Local energies of the spin-(½, 1) Ising bond-alternating chain with single-ion anisotropy and a field along x

Each cell n ∈ ℤ has spins aₙ and bₙ of lengths ½ and 1 (ħ = 1), and

H = Σₙ [aᶻₙbᶻₙ − 0.5 (bᶻₙaᶻₙ₊₁ + aˣₙ + bˣₙ) + (bᶻₙ)²].

Bound the ground-state energy per cell, e, by Barta's inequality with Jastrow functions.

Bounds are rounded outwards (lower ones down, upper ones and ⟨H⟩ up), but values after ≈ are rounded to the nearest. Gaps come from the printed bounds.

No off-diagonal element in the z basis is positive. The ground state is then nonnegative, so for any ψ > 0, e is an average of the local energy Hψ/ψ per cell over configurations, and at least its minimum. For spins of length s and z component m, put ψ = φ Π √binomial(2s, s + m). A step from m to m ± 1 then contributes s ∓ m in place of a square root. A pattern lists the sites in the order a₁, b₁, a₂, … and repeats. In patterns, +, 0 and − are m = 1, 0 and −1.

For φ = 1 the local energy is 0.5 on ↑+, −0.75 on ↑0, 0 on ↑−, −0.125 on ↑+↑0, −0.625 on ↑0↓+ and −0.5 on ↑−↓+, and a search of all patterns finds nothing lower than −0.75.

For φ = Πₙ u^((bᶻₙ)²), lowering aᶻₙ multiplies φ by 1; lowering bᶻₙ, by u^(−2bᶻₙ + 1) (with the values before the move).

pattern | local energy | at u = 7/9
↑+ | 1 − 0.5u⁻¹ | 0.3571
↑0 | −0.25 − 0.5u | −0.6389
↑− | 0.5 − 0.5u⁻¹ | −0.1429
↑+↑0 | 0.375 − 0.25(u⁻¹ + u) | −0.1409
↑0↓+ | −0.125 − 0.25(u⁻¹ + u) | −0.6409
↑−↓+ | −0.5u⁻¹ | −0.6429

Each piece of the local energy depends on at most two consecutive spins, so a configuration is a path through overlapping words, and the lowest is a cycle. The table shows a few, including the lowest from a search of them all, the pattern ↑−↓+, so e ≥ −9/14 ≈ −0.6429.

For φ = Πₙ u^(2 aᶻₙbᶻₙ) v^((bᶻₙ)²) w^(2 bᶻₙaᶻₙ₊₁), lowering aᶻₙ multiplies φ by u^(−2bᶻₙ) w^(−2bᶻₙ₋₁); lowering bᶻₙ, by u^(−2aᶻₙ) v^(−2bᶻₙ + 1) w^(−2aᶻₙ₊₁).

pattern | local energy | at u = 17/22, v = 12/25, w = 17/14
↑+ | 1.25 − 0.25u⁻²w⁻² − 0.5u⁻¹v⁻¹w⁻¹ | −0.1441
↑0 | −0.25 − 0.25(u⁻¹vw⁻¹ + uvw) | −0.4905
↑− | 0.75 − 0.5uv⁻¹w − 0.25u²w² | −0.4475
↑+↑0 | 0.625 − 0.125(u⁻² + u⁻¹vw⁻¹ + w⁻² + uvw) − 0.25u⁻¹v⁻¹w⁻¹ | −0.3444
↑+↓− | 1.75 − 0.25u⁻²w² − 0.5u⁻¹v⁻¹w | −0.5043
↑0↓0 | −0.25 − 0.25(u⁻¹vw + uvw⁻¹) | −0.5149
↑−↓+ | 0.25 − 0.5uv⁻¹w⁻¹ − 0.25u²w⁻² | −0.5141
↑0↓+↓0↑− | 0.375 − 0.125(u⁻¹vw + w² + uvw⁻¹ + u²) − 0.25uv⁻¹w | −0.5051

With words of three spins, the search finds no cycle below the pattern ↑0↓0, so e ≥ −793/1540 ≈ −0.5149.

A matrix-product state of bond dimension 8 gives e ≤ −0.48878. Each row below optimizes one factor for every product of z components of its type and of even degree. Distances count places in the order above. The factors printed above were simplified, so a row of the same type can do better. A gap is the distance to −0.48878 as a fraction of that bound's depth below the infinite-temperature energy of 2/3.

products | factors | e ≥ | gap | some lowest patterns | ⟨H⟩ in ψ | time
one site | 1 | −0.641 | 13% | ↓0, ↑−↓+ | −0.356 | 0.01 s
pairs, distance ≤ 1 | 3 | −0.5144 | 2.2% | ↑+↓−, ↑0↓0, ↑−↓+ | −0.4864 | 0.01 s
pairs, distance ≤ 2 | 5 | −0.4962 | 0.64% | ↓0, ↑0↓+, ↑0↓0 | −0.48837 | 0.02 s
pairs, distance ≤ 3 | 7 | −0.4955 | 0.58% | ↓0, ↑+↓+, ↑+↓− | −0.48830 | 0.06 s
pairs, distance ≤ 4 | 9 | −0.4950 | 0.54% | ↓0, ↑0↓+, ↑0↓0 | −0.48837 | 0.09 s
pairs, distance ≤ 5 | 11 | −0.4950 | 0.54% | ↑0, ↓0, ↑0↓+ | not computed | 0.5 s
degree ≤ 4, distance ≤ 2 | 9 | −0.4913 | 0.22% | ↑0, ↓0, ↑0↓+ | −0.48874 | 0.06 s
degree ≤ 4, distance ≤ 3 | 19 | −0.4901 | 0.11% | ↑+, ↑0, ↓+ | −0.48877 | 0.3 s

So local energies and that state give −0.4901 ≤ e ≤ −0.48878. The lower bound comes from the optimized factors of the row “degree ≤ 4, distance ≤ 3”, by a separate certificate that is not printed. For comparison, locally translation-invariant density matrices on five spins give e ≥ −0.48903 (0.06 s), a gap of 0.00025, which is 5.3 times narrower than the 0.00132 of local energies. Altogether, with those density matrices, −0.48903 ≤ e ≤ −0.48878.